Casimir bounds for Cr₆Mn as a six-armed star

Site 1 is Mn²⁺ (s = 5/2); sites 2…7 are Cr³⁺ (s = 3/2). H = Σ J Sᵢ·Sⱼ over 6 bonds (model values, cm⁻¹):
J = 8 on 1–2, 1–3, 1–4, 1–5, 1–6, 1–7
Bound E₀, the lowest of its 24,576 energies, by splitting H into solvable pieces.

Bounds are rounded outwards (lower ones down, upper ones up). Gaps come from the printed bounds.

If H is a sum of pieces, E₀ is at least the sum of their lowest eigenvalues. S(A) sums the spins on the sites A, so S(A)² = Σ s(s+1) + 2Σ Sᵢ·Sⱼ. Two such spins of sizes a and b, coupled to c (written a ⊗ b → c), have S(A)·S(B) = [c(c+1) − a(a+1) − b(b+1)]/2.

Minimizing each bond, E₀ ≥ −6×8×(3/2)×(5/2 + 1) = −252. That would need S₁·S(2…7) = −6×5.25 = −31.5, below its minimum −25.

A star is a site with some of its neighbours. A linear program shares the couplings among stars:
  8 S₁·S(2…7) ≥ −8×(5/2)×(9 + 1) = −200
So E₀ ≥ −200.

Any state's mean energy bounds E₀ from above. A collinear state with 2…7 down satisfies every bond and gives −6×30 = −180. In a coupled state Sᵢ acts as gᵢS(A) (projection theorem), with g = 1 at first. Joining A to B adds the energy K times the product S(A)·S(B), where K = Σ J gᵢgⱼ over the bonds between them:
  Align S(2…7) to 9: g = 1/6.
  S₁ with S(2…7), 5/2 ⊗ 9 → 13/2: product (48.75 − 8.75 − 90)/2 = −25, K = 6×8×(1/6) = 8, energy −200.
So E₀ ≤ −200, with S = 13/2.

method | certified E₀ | relative gap to −200.00
6 bonds | ≥ −252.00 | 26%
+ 57 stars | ≥ −200.00 | 0
SDP, ⟨O†O⟩ ≥ 0 for O linear in the spins (2 moments, <0.1 s) | ≥ −274.96 | 37%
SDP, O quadratic (9 moments, <0.1 s) | ≥ −200.0001 | <0.001%
collinear | ≤ −180.00 | 10%
coupled | ≤ −200.00 | 0

The bounds meet: E₀ = −200 cm⁻¹ exactly, and the coupled state minimizes every piece of the last split at once.